Deep tunnelling of CD₃ in methylthiirane

The CD₃ group of methylthiirane (SMILES CC1CS1) turns about its C–C bond. In cm⁻¹, on 2π-periodic functions,

H = −2.95 d²/dφ² + V, V = 1167(1 − cos 3φ)/2 − 2(1 − cos 6φ)/2.

V was fitted to MP2/def2-TZVP energies along a relaxed scan, and F = 2.95 comes from the reduced moment of inertia; the rounded numbers define H.

The ground state, of energy E₀, has period 2π/3. The lowest level whose state gains a phase exp(2πi/3) over that angle lies higher by δ. Bound δ without subtracting two energies. All claims are about this model, not about experiment.

Bounds on E₀, δ and the integrals M and R are rounded outwards (lower ones down, upper ones up), but the tabulated q± and ψ± to the nearest. Ratios, percentages and bounds on δ come from the printed numbers.

Put θ = 3φ, let ψ be the ground state, and write M = ∫ψ² dθ and R = ∫ψ⁻² dθ over one period. Write the other state as fψ, with f(θ + 2π) = exp(2πi/3)f(θ). Then δ = min 26.55∫ψ²|f′|²/∫ψ²|f|². Over any period f changes by √3|f|, so by Cauchy–Schwarz 3|f|² ≤ R∫ψ²|f′|², and δ ≥ 79.65/(MR). Since 4·2 < 1167, V rises all the way from θ = 0 to π, and ψ falls. Now try f = 1 + (exp(2πi/3) − 1)t, with t(θ) = R⁻¹∫₀^θ ψ⁻². It has |f|² = 1 − 3t(1 − t), and ψ²t ≤ θ/R up to π, so ∫ψ²|f|² ≥ M − 3π²/R and δ ≤ 79.65/(MR − 3π²).

A rough E₀ is enough. With c = cos θ, exp(3.18c) has local energy 313.0158 − 499.071c + 270.4842c² ≥ 82.8, which is Barta's lower bound. The state cos^12(θ/2) has ⟨c⟩ = 12/13 and energy 26.55·12²/92 + 1167/26 − 2·25/(13·14) ≈ 41.56 + 44.88 − 0.27. So 82.8 ≤ E₀ ≤ 86.2.

Start at the barrier top with ψ = 1, ψ′ = 0, and follow ψ″ = qψ, q = (V − E₀)/26.55, into the well. By Sturm's comparison a larger q makes ψ larger. On 4 steps of 45°, use q₊ = (max V − 82.8)/26.55 or q₋ = (min V − 86.2)/26.55, with values of ψ± at each step's end:

θ | V | q₋ | q₊ | ψ₋ | ψ₊
180° to 135° | 1167.0 to 995.1 | 34.23 | 40.84 | 49.5 | 75.6
135° to 90° | 995.1 to 581.5 | 18.66 | 34.36 | 1730 | 7890
90° to 45° | 581.5 to 169.9 | 3.153 | 18.78 | 11700 | 279000
45° to 0° | 169.9 to 0.0 | −3.247 | 3.281 | held | 1920000

The first entries are cosh(5.851π/4) and cosh(6.390π/4). ψ₋ is held constant from the step on which it would turn down, since the true ψ keeps rising. Integrating exactly, M ≤ 2∫ψ₊² ≤ 1.76×10¹² and R ≤ 2∫ψ₋⁻² ≤ 0.342, which already proves δ ≥ 1.32×10⁻¹⁰ cm⁻¹. The table refines the steps, and its starred rows use 86.049 ≤ E₀ ≤ 86.05, from 13 plane waves and a Schur complement.

steps | M | R | δ | upper/lower | time
4 | [2.80×10⁸, 1.76×10¹²] | [0.312, 0.342] | [1.32×10⁻¹⁰, 9.12×10⁻⁷] | 6900 | 1 ms
20 | [1.63×10¹⁰, 9.73×10¹⁰] | [0.3131, 0.3151] | [2.59×10⁻⁹, 1.57×10⁻⁸] | 6.1 | 2 ms
100 | [3.27×10¹⁰, 5.02×10¹⁰] | [0.31340, 0.31412] | [5.05×10⁻⁹, 7.78×10⁻⁹] | 1.54 | 10 ms
500 | [3.74×10¹⁰, 4.39×10¹⁰] | [0.31347, 0.31402] | [5.77×10⁻⁹, 6.80×10⁻⁹] | 1.18 | 40 ms
2500 | [3.85×10¹⁰, 4.28×10¹⁰] | [0.31349, 0.31400] | [5.92×10⁻⁹, 6.60×10⁻⁹] | 1.11 | 200 ms
2500* | [3.865×10¹⁰, 3.919×10¹⁰] | [0.3139684, 0.3139771] | [6.473×10⁻⁹, 6.564×10⁻⁹] | 1.014 | 200 ms
20000* | [3.8888×10¹⁰, 3.8956×10¹⁰] | [0.3139720, 0.3139734] | [6.512×10⁻⁹, 6.524×10⁻⁹] | 1.0018 | 1.4 s

At 2500 steps the rough E₀ accounts for 87% of ln(upper/lower). In the end E₀ is known to 0.001 cm⁻¹ and δ to 1.2×10⁻¹¹, or 0.18% of itself; subtraction would need both levels to 13 digits (uncertified, it gives 6.5177×10⁻⁹). Half a tunnelling period of the CD₃ group in methylthiirane is about 0.0026 s. Mathieu's deep-well formula 159.3·√(2/π)·s^(3/4)·exp(−4√s), with s = 1167/26.55 ≈ 43.9548 and the term −2(1 − cos 6φ)/2 ignored, gives 6.59×10⁻⁹, or 1.01 times the lower bound.

Gaps and ratios use the printed bounds unless stated. Intermediate decimals and uncertified values are each rounded from full precision. The final bounds are the row with 20000 steps, and the worked staircase is the first row.